Two equal rooms joined by two doors

The hard box 0 < x < 6, 0 < y < 6 has a thin hard wall at x = 3, open for 1 < y < 2 and 4 < y < 5. Bound the lowest levels of the continuum −∇².

Bounds, including those on the lowest level's shift, are rounded outwards (lower ones down, upper ones up). Gaps and the shift come from the printed numbers.

Without the wall, the first levels are π²/18 = 0.5483 and 5π²/36 = 1.3708. With the doors shut, the first is 5π²/36 = 1.3708. At energy E, the mode sin qy with q = mπ/6 has κ = √(q² − E), and with unit value at the wall and zero at both ends, its slope drops there by D = 2κ coth 3κ.

Weinstein's method lowers the levels by relaxing ψ = 0 on the wall to the single condition ∫gψ dy = 0. Take g = 2 on (0, 0.75), 9 on (0.75, 1), 12 on (2, 2.25), 6 on (2.25, 3.75), 12 on (3.75, 4), 9 on (5, 5.25) and 2 on (5.25, 6), so that G = ∫g sin qy dy = [2 + 7 cos(3q/4) − 9 cos(q) + 12 cos(2q) − 6 cos(9q/4) + 6 cos(15q/4) − 12 cos(4q) + 9 cos(5q) − 7 cos(21q/4) − 2 cos(6q)]/q. At E = 1.25:

m | κ | D | G | G²/D ≤
1 | 0.98785i | −10.98 | 16.718 | −25.45
3 | 1.1034 | 2.213 | −2.264 | 2.32
5 | 2.3673 | 4.735 | 5.785 | 7.07
7 | 3.4905 | 6.981 | 6.342 | 5.77
9 | 4.578 | 9.156 | −6.014 | 3.96
11 | 5.650 | 11.30 | −2.784 | 0.69
13 | 6.714 | 13.43 | 2.476 | 0.46
15 | 7.774 | 15.55 | −1.484 | 0.15
17 | 8.831 | 17.66 | 4.486 | 1.14
19 | 9.885 | 19.77 | 4.828 | 1.18

The modes that the table skips have G = 0. The later terms add at most 1.65, for a total of at most −1.06. A negative total means that the constraint removes the one level below E, so λ₁ ≥ 1.25. From above, let ψ solve −∇²ψ = Eψ in each room. Across the doors it is piecewise linear, with 0 at the ends and 1 at 1.5 and 1 at 4.5. Its transform is F = [−2 sin(q) + 4 sin(3q/2) − 2 sin(2q) − 2 sin(4q) + 4 sin(9q/2) − 2 sin(5q)]/q². At E = 1.3:

m | κ | D | F | F²D ≤
1 | 1.01284i | −19.583 | 0.7031 | −9.680
3 | 1.0805 | 2.168 | 0.6715 | 0.978
5 | 2.3567 | 4.713 | −0.6117 | 1.764
7 | 3.4833 | 6.967 | −0.530 | 1.958
9 | 4.5724 | 9.145 | 0.4349 | 1.730
11 | 5.646 | 11.29 | 0.3352 | 1.269
13 | 6.7106 | 13.421 | −0.2400 | 0.774
15 | 7.771 | 15.542 | −0.15655 | 0.381
17 | 8.828 | 17.66 | 0.0899 | 0.143
19 | 9.883 | 19.77 | 0.0424 | 0.036

The modes that the table skips have F = 0. The later terms add at most 0.256, for a total of at most −0.391. This has the sign of ∫|∇ψ|² − Eψ², so λ₁ ≤ 1.3. With several functions of each kind the sums become matrices, whose negative eigenvalues count the levels. The first row below starts afresh, with a constant g on each piece of wall and a single hat function in each door, and later rows subdivide these, most finely near the wall's tips. Levels that the first row already fixes to within 0.05% are left out.

functions g, ψ | λ₁ | λ₃ | λ₅ | λ₁'s gap/shift | time
3, 2 | 1.220 to 1.298 | 1.60 to 2.05 | 3.20 to 3.47 | 76% | 90 ms
12, 6 | 1.256 to 1.282 | 1.961 to 2.012 | 3.385 to 3.437 | 25% | 0.1 s
22, 14 | 1.2648 to 1.2712 | 1.979 to 1.993 | 3.405 to 3.419 | 6.2% | 0.2 s
46, 34 | 1.26764 to 1.26813 | 1.985 to 1.987 | 3.411 to 3.413 | 0.48% | 0.4 s

The shift of λ₁ from the shut room is 0.1026 to 0.1032, and the table divides by the first. This shift is also the splitting from the lowest odd state, since that ignores the doors.